Effective mass along ∇x from the ground state's density, in a hexagonal lattice with space group P312

In the infinite continuum, H = −∇² + (∇²√ρ)/√ρ has ground state √ρ, where

ρ = 1 + 0.08 C₁ + 0.15 C₂
C₁ = sin x − sin y − sin(x − y)
C₂ = cos(2x − y + z) + cos(x − 2y − z) + cos(x + y − z)

The coordinates are the phases of the reciprocal basis vectors, in which ∇² = ∂x² + ∂x∂y + ∂y² + 0.25∂z². For small k along ∇x the lowest band is φ|k|². Bound φ = m/m*, which is also a mean-field condensate's superfluid fraction at this density.

Bounds and percentage ranges are rounded outwards (lower limits down, upper ones up). Percentages come from the printed numbers.

For periodic u, the state √ρ exp(iκ(x + u)) has energy κ²J, where J = ⟨ρ|∇(x + u)|²⟩ is a mean over the cell. The best u is exact to order κ², so φ = min J. Subdividing the cell proves 0.34 ≤ ρ ≤ 1.66, so φ ≥ 0.34. By Cauchy–Schwarz, any conserved current also gives a lower bound. A uniform one gives φ ≥ 1/⟨1/ρ⟩ ≥ 0.95. At fixed x, ρ averages to 1 + 0.08 sin x, so the best u(x) gives the harmonic mean of that, φ ≤ 0.997.

Any u has a residual r = ∇·ρ∇(x + u), and correcting it would lower J by exactly ⟨r (−∇·ρ∇)⁻¹ r⟩. Replacing ρ there by its extremes puts the minimum between J − R/0.34 and J − R/1.66, where R = ⟨r (−∇²)⁻¹ r⟩. These 21 waves are needed, with −∇²f = tf:

wave | t | mean square
f₁ = cos x | 1 | 1/2
f₂ = cos y + cos(x − y) | 1 | 1
f₃ = sin(2x − y + z) + sin(x + y − z) | 3.25 | 1
f₄ = sin x | 1 | 1/2
f₅ = sin y + sin(x − y) | 1 | 1
f₆ = cos x cos z | 1.25 | 1/4
f₇ = cos(y − z) + cos(x − y + z) | 1.25 | 1
f₈ = cos(y + z) + cos(x − y − z) | 1.25 | 1
f₉ = sin(2x − y) + sin(x + y) | 3 | 1
f₁₀ = sin 2x | 4 | 1/2
f₁₁ = sin(2x − y − 2z) + sin(x + y + 2z) | 4 | 1
f₁₂ = sin 2y + sin(2x − 2y) | 4 | 1
f₁₃ = cos 2x cos z | 4.25 | 1/4
f₁₄ = cos(2y − z) + cos(2x − 2y + z) | 4.25 | 1
f₁₅ = cos(2y + z) + cos(2x − 2y − z) | 4.25 | 1
f₁₆ = cos(3x − y + z) + cos(2x + y − z) | 7.25 | 1
f₁₇ = cos(3x − 2y + z) + cos(x + 2y − z) | 7.25 | 1
f₁₈ = cos(2x − 3y − z) + cos(x − 3y − z) | 7.25 | 1
f₁₉ = sin 3x | 9 | 1/2
f₂₀ = sin 3y + sin(3x − 3y) | 9 | 1
f₂₁ = sin(4x − 2y + 2z) + sin(2x + 2y − 2z) | 13 | 1

∇x·∇C₁ = f₁ − 0.5 f₂ and ∇x·∇C₂ = −1.5 f₃. So u = 0 has r = 0.08 f₁ − 0.04 f₂ − 0.225 f₃ and R = 0.08²×(1/2)/1 + 0.04²×1/1 + 0.225²×1/3.25 ≈ 0.02038, giving 0.940 ≤ φ ≤ 0.988, which gains nothing from below. Next vary u in f₁, f₂ and f₃.

−∇·(C₁∇f₁) = (1/4) f₅ − (3/4) f₉ + f₁₀
−∇·(C₂∇f₁) = −(1/4) f₇ + (1/2) f₁₅ + (5/4) f₁₆
−∇·(C₁∇f₂) = −(1/2) f₄ + (1/4) f₅ + (3/4) f₉ − f₁₂
−∇·(C₂∇f₂) = −(1/2) f₆ − (1/4) f₈ + f₁₃ + (1/2) f₁₄ + (5/4) f₁₇ + (5/4) f₁₈
−∇·(C₁∇f₃) = −(7/4) f₆ + (7/8) f₇ + (13/4) f₁₃ − (13/8) f₁₄ − (19/8) f₁₆ + (19/8) f₁₇
−∇·(C₂∇f₃) = f₁₁ + (9/2) f₁₉ + (9/4) f₂₀ + (13/4) f₂₁

With coefficients c₁, c₂ and c₃, J = 1 − 0.08 c₁ + 0.08 c₂ + 0.45 c₃ + 0.5 c₁² + c₂² + 3.25 c₃². Near its minimum, u = 0.08 f₁ − 0.04 f₂ − 0.069 f₃ has J ≈ 0.97962 and
r = −0.00075 f₃ − 0.0016 f₄ − 0.0008 f₅ − 0.01266 f₆ + 0.00783 f₇ − 0.0015 f₈ + 0.0072 f₉ − 0.0064 f₁₀ + 0.01035 f₁₁ − 0.0032 f₁₂ + 0.02394 f₁₃ − 0.00597 f₁₄ − 0.006 f₁₅ − 0.02811 f₁₆ + 0.02061 f₁₇ + 0.0075 f₁₈ + 0.046575 f₁₉ + 0.0232875 f₂₀ + 0.0336375 f₂₁.
Then R ≈ 0.000630 (its largest parts being 19% from f₁₉, 17% from f₁₆ and 14% from f₂₁), so 0.9777 ≤ φ ≤ 0.9793. The best u has the symmetry of ∇x·∇ρ, and all such waves up to a cutoff give:

symmetrized waves in u | J ≤ | φ ≥ | φ ≤ | width/(1 − φ) | time
34 with t ≤ 3.25 | 0.9796 | 0.9779 | 0.9792 | 6.2% | 1 ms
76 with t ≤ 6.25 | 0.9795 | 0.9780 | 0.9792 | 5.7% | 2 ms
171 with t ≤ 10.25 | 0.97906 | 0.97872 | 0.97899 | 1.3% | 4 ms
301 with t ≤ 15.25 | 0.978943 | 0.978902 | 0.978935 | 0.16% | 7 ms

So 1.021518 ≤ m*/m ≤ 1.021553. Second order in ρ − 1 gives 1 − 0.02038, which is provably too high, by 3.2% to 3.5% of 1 − φ. Along ∇z, φ lies in [0.9973, 0.9974], so that direction is lighter.

Changing the modulation gives:

ρ | second order | certified φ
1 + 0.04 C₁ + 0.075 C₂ | 0.9949 | [0.9948, 0.9949]
1 + 0.15 C₂ | 0.9844 | [0.9841, 0.9842]
1 + 0.08 C₁ | 0.9952 | [0.9951, 0.9952]